Nucleation of superconductivity at a surface in a stepped magnetic field

The linearized Ginzburg–Landau operator H = −∂²/∂x² + (−i∂/∂y − A(x))² acts in the continuum half-plane, with ∂ψ/∂x = 0 at x = 0. The field B = A′ is 0.5 for 0 < x < 1 and 1 for x > 1, and A(0) = 0. Enclose E, the bottom of the spectrum.

Bounds are rounded outwards (lower ones down, upper ones up), and the least values of G and the parabolas' minima are rounded down. Gaps come from the printed numbers.

Here A = ½x and x − 0.5 in turn. For ψ = e^(iky)f(x), the potential for f is (A − k)², with lowest level E(k).

From above, take f = 15 − 2x − x² on 0 < x < 3, and 0 elsewhere.
x | ∫f² | ∫f′² | ∫Af² | ∫A²f²
0 to 1 | 2813/15 | 28/3 | 2609/60 | 5839/420
1 to 3 | 1696/15 | 224/3 | 592/5 | 14968/105
The best k is ⟨A⟩ ≈ 0.5385, with energy 0.2794 + 0.5205 − 0.2900, so E ≤ 0.510.

At k = 0.5, for any continuous F, expanding ∫(f′ + Ff)² ≥ 0 bounds E(k) by the least of G = F′ − F² + (A − 0.5)².
x | F | G | least
0 to 0.25 | 0.24x | 0.49 − 0.5x + 0.1924x² | 0.377
0.25 to 0.5 | −0.03 + 0.36x | 0.6091 − 0.4784x + 0.1204x² | 0.400
0.5 to 0.75 | −0.07 + 0.44x | 0.6851 − 0.4384x + 0.0564x² | 0.388
0.75 to 1 | −0.16 + 0.56x | 0.7844 − 0.3208x − 0.0636x² | 0.400
1 to 1.25 | −0.24 + 0.64x | 1.5824 − 1.6928x + 0.5904x² | 0.388
1.25 to 1.5 | −0.29 + 0.68x | 1.5959 − 1.6056x + 0.5376x² | 0.397
1.5 to 1.75 | −0.29 + 0.68x | 1.5959 − 1.6056x + 0.5376x² | 0.397
1.75 to 2 | −0.22 + 0.64x | 1.5916 − 1.7184x + 0.5904x² | 0.392
above 2 | −0.74 + 0.9x | 1.3524 − 0.668x + 0.19x² | 0.776
The boundary term has the right sign, as F(0) = 0 ≥ 0, so E(0.5) ≥ 0.377, against an uncertified estimate of 0.452.

Outside −2.5 ≤ k ≤ 3, |A − k| ≥ 2.5 for 0 ≤ x ≤ 1. Any zero of A − k then has 2.5 magnetic lengths of uniform field on each side. Cut out with Neumann ends, that oscillator starts above 0.98|B|, and the potential is higher everywhere else, so E(k) ≥ 0.98. In between, E(k) − k² is a minimum of functions linear in k, so it's concave and lies above its chords. Fine step potentials bound E(k) at each node:
k | E(k) ≥ | parabola below E back to the last node (rounded) | its minimum
−2.5 | 8.295 | – | –
0.3 | 0.475 | k² − 0.59286k + 0.56286 | 0.474 at 0.30
0.47 | 0.451 | k² − 0.9112k + 0.6584 | 0.450 at 0.46
0.6 | 0.460 | k² − 1.0008k + 0.7005 | 0.450 at 0.50
1 | 0.608 | k² − 1.2300k + 0.8380 | 0.459 at 0.62
1.9 | 0.968 | k² − 2.5000k + 2.1080 | 0.545 at 1.25
3 | 0.999 | k² − 4.8718k + 6.6145 | 0.680 at 2.44
The weakest stretch, 0.47 to 0.6, gives E ≥ 0.450.

Finite elements at k = 0.48 give E ≤ 0.451303. Adding nodes where the bound is weakest, with each E(k) bounded to five places:
nodes | weakest k | lower | gap/max abs(B) | seconds
2 | 0.91 | −3.4 | 3.9 | 0.4
4 | 0.35 | 0.18 | 0.27 | 0.7
7 | 0.50 | 0.45056 | 7.4e-4 | 1
10 | 0.48 | 0.451260 | 4.3e-5 | 2
With 10 nodes, the parabolas stay above the unrounded upper bound outside [0.47, 0.5], so any minimizing k lies there.

At k = 0.48, ⟨x⟩ ≈ 0.80, ⟨(A − k)²⟩ ≈ 0.185 and E″ ≈ 1.4, and the regions hold 0.6703 and 0.3297 of the state (uncertified). The band dips at least 0.548 below the bulk Landau level 1. The commutator bound H ≥ B ≥ 0.5 is false here, as it omits a boundary term.